Densest packings on the bcc lattice that avoid given separations

The infinite bcc lattice consists of the integer points (x, y, z) with all three coordinates even or all odd, with metric R² = x² + y² + z². Each site has an occupation n = 0 or 1. Pairs fall into symmetry classes, and no two particles may form a pair of an excluded class.

class | R² | example | pairs per site
1 | 3 | (0,0,0) to (1,1,1) | 4
2 | 4 | (0,0,0) to (2,0,0) | 3
4 | 11 | (0,0,0) to (3,1,1) | 12
6 | 16 | (0,0,0) to (4,0,0) | 3
9 | 24 | (0,0,0) to (4,2,2) | 12

Bound the greatest density θ of this hard-core gas, over all configurations, when the excluded classes are {2, 4}, {1, 2, 4}, {1, 2, 4, 6} or {1, 2, 4, 6, 9}.

An inequality that holds in every state of a small cluster can be averaged over all the cluster's symmetry images. That makes it a linear constraint on θ = ⟨n⟩ and on each class's P = ⟨nᵢnⱼ⟩ in any configuration, periodic or not. Below, a, b, c, … are the values on a cluster's sites, in order, and brackets give the classes of their pairs.

Excluding {2, 4}.
On the pair a (0,0,0), b (2,0,0) [excluded], ⟨(1−a)(1−b)⟩ = 1 − 2θ ≥ 0. Hence θ ≤ 1/2.
On the triangle a (0,0,0), b (0,2,0), c (3,1,1) [all pairs excluded], only one particle fits, so 1 − 3θ ≥ 0. Hence θ ≤ 1/3.
On the tetrahedron a (3,1,−1), b (0,0,0), c (0,2,0), d (3,1,1) [all pairs excluded], only one particle fits, so 1 − 4θ ≥ 0. Hence θ ≤ 1/4.
With particles only where x + y + z ≡ 0 mod 4 (4-site cell, D0₃ order), θ = 1/4 is attained.

Excluding {1, 2, 4}. The bound θ ≤ 1/4 still holds.
With the same packing, θ = 1/4 is attained.

Excluding {1, 2, 4, 6}.
On (−2,0,0), (2,0,0), (0,2,0) [ab excluded; ac, bc in a further class 3, with R² = 8], the integer N = a+b−c has ⟨N⟩ = θ and ⟨N²⟩ = 3θ − 4P₃, so N(N−1) ≥ 0 gives θ − 2P₃ ≥ 0. On a (1,1,−1), b (0,0,0), c (2,0,0), d (0,2,0), e (2,2,0), f (1,1,1), g (1,1,3) [ab, ac, ad, ae, af, ag, bc, bd, bf, bg, ce, cf, cg, de, df, dg, ef, eg, fg excluded; be, cd in 3], N = a+b+c+d+e+f+g has ⟨N⟩ = 7θ and ⟨N²⟩ = 7θ + 4P₃, so (N−1)(N−2) ≥ 0 gives 1 − 7θ + 2P₃ ≥ 0. Adding these two cancels P₃ and leaves 1 − 6θ ≥ 0. Hence θ ≤ 1/6.
With particles only where x + y + z ≡ 0 mod 6 (6-site cell, space group P-3m1), θ = 1/6 is attained.

Excluding {1, 2, 4, 6, 9}.
On a cluster of 26 sites, optimized weights (not listed), checked on all 429 allowed states, give 1 − 8θ ≥ 0. Hence θ ≤ 1/8.
With particles only where 3x − 4y + 3z ≡ 0 mod 20 (10-site cell, space group C2/m), θ = 1/10, which is 1/40 short.

excluded classes | sites in the largest cluster that the bound uses | upper bound | packing's density | gap relative to that density
{2, 4} | 4 | 1/4 | 1/4 | 0
{1, 2, 4} | 4 | 1/4 | 1/4 | 0
{1, 2, 4, 6} | 7 | 1/6 | 1/6 | 0
{1, 2, 4, 6, 9} | 26 | 1/8 | 1/10 | 25%